Delsarte–Yudin bounds for 40 particles on the sphere S⁹ with the Riesz repulsion 1/r⁸

N = 40 classical particles lie on the unit sphere in ℝ¹⁰, and r is the chord between two. The energy E sums 1/r⁸ over all 780 pairs, and E₀ is its minimum.

Bounds are rounded outwards (lower ones down, upper ones up). Gaps come from the printed bounds.

With t = x·y = 1 − r²/2, a pair has f(t) = 1/(2 − 2t)⁴. The zonal polynomials of S⁹ are P₁ = t, P₂ = (10t² − 1)/9, P₃ = (4t³ − t)/3, P₄ = (56t⁴ − 24t² + 1)/33, … By the addition theorem, each structure factor S_k = 1 + (1/20) Σ_pairs P_k(t) is a sum of squares. For h = Σ c_k P_k,
E = 800 c₀ − 20 h(1) + Σ_pairs (f − h) + 20 Σ_(k≥1) c_k S_k,
so E₀ ≥ 800 c₀ − 20 h(1) if h ≤ f and c₁, c₂, … ≥ 0.

Where should h touch f? The uniform moments are ⟨t^j⟩ = 0, 1/10, 0, 1/40, … If S₁ to S_m vanished, a particle's 39 partners would have Σ t^j = 40⟨t^j⟩ − 1 = −1, 3, −1, 0, … up to j = m. Rule m, the Gauss or Radau quadrature for these sums, puts w partners at each root t of a polynomial. As f's derivatives are nonnegative, its Hermite interpolant there is an h ≤ f. Each has c_k ≥ 0, and proves E₀ ≥ 20 Σ w f. The last column is the rule's own 1 + Σ w P_(m+1)(t), which no real configuration can make negative. All entries are calculated from the unrounded t and w.
m | polynomial | t (w) | f(t) | lower bound | S_(m+1)
1 | 39t + 1 | −1/39 (39) | 0.05648 | 44.0 | −3.3
2 | (t + 1)(19t − 1) | −1 (2.9), 1/19 (36.1) | 0.003906, 0.07759 | 56.2 | −2.5
3 | 29t² + 9t − 2 | −0.460 (11.22), 0.150 (27.78) | 0.01375, 0.1197 | 69.564 | 0.88
At m = 4 the rule needs w = −2.5 at t = −1. Rule 3 has S₅ = 1.7, S₆ = 1.0, S₇ = 0.64, S₈ = 1.0, S₉ = 1.1, and nothing negative up to k = 16, so by duality those degrees add nothing.

For an explicit h of degree 3, round the nodes to −0.45, −0.45, 0.15, 0.15 (doubled where h is tangent). Calculated unrounded and shown to 6 decimals, f's divided differences are
order 0: 0.014139, 0.014139, 0.11973, 0.11973
order 1: 0.039003, 0.175986, 0.563437
order 2: 0.228305, 0.645751
order 3: 0.695744
h = 0.014139 + 0.039003(t + 0.45) + 0.228305(t + 0.45)² + 0.695744(t + 0.45)²(t − 0.15)
= 0.056789 + 0.29144t + 0.750113t² + 0.695744t³
= 0.1318 + 0.465376 P₁ + 0.675102 P₂ + 0.521808 P₃.
Here f − h = (t + 0.45)²(t − 0.15)² f⁽⁴⁾(ξ)/24 ≥ 0, h(1) = 1.794086 and E₀ ≥ 69.55.

The best of 1000 numerical descents has, numerically, the same distances around every particle. Its pairs lie at t = −1/2 (×160), −1/3 (×60), 0 (×80), 1/6 (×480), where f = 0.01235, 0.01978, 0.06250, 0.1296. Its verified energy gives 69.564 ≤ E₀ ≤ 70.370. Relative to the upper bound, the gap is 37% at degree 1, 20% at 2 and 1.1% at 3.

Of the remaining gap of 0.806, Σ (f − h) supplies over 99.9% (all shares are uncertified, and from unrounded values). Here the trial's pairs are assigned to the relaxed optimum's nearest shell in t:
r | partners, relaxed | partners, trial | share of gap
1.304 | 27.8 | 28 | 69.1%
1.709 | 11.2 | 11 | 30.9%
The S_k supply under 0.1%. Forbidding P_k at degree 3 adds the last column to the relative gap. A 0 means zero within the solvers' tolerance.
k | c_k | loss
1 | 0.463 | 86%
2 | 0.673 | 36%
3 | 0.511 | 19%
In every row, the relaxed S_k, trial S_k and share of gap are 0.

No slack term can exceed the gap, so a ground state has every r ≥ 0.96 (by interval bounds on the last f − h; the trial's least is 1.291) and S₁ ≤ 0.806/(20c₁) ≤ 0.088, or |Σx| ≤ 1.9.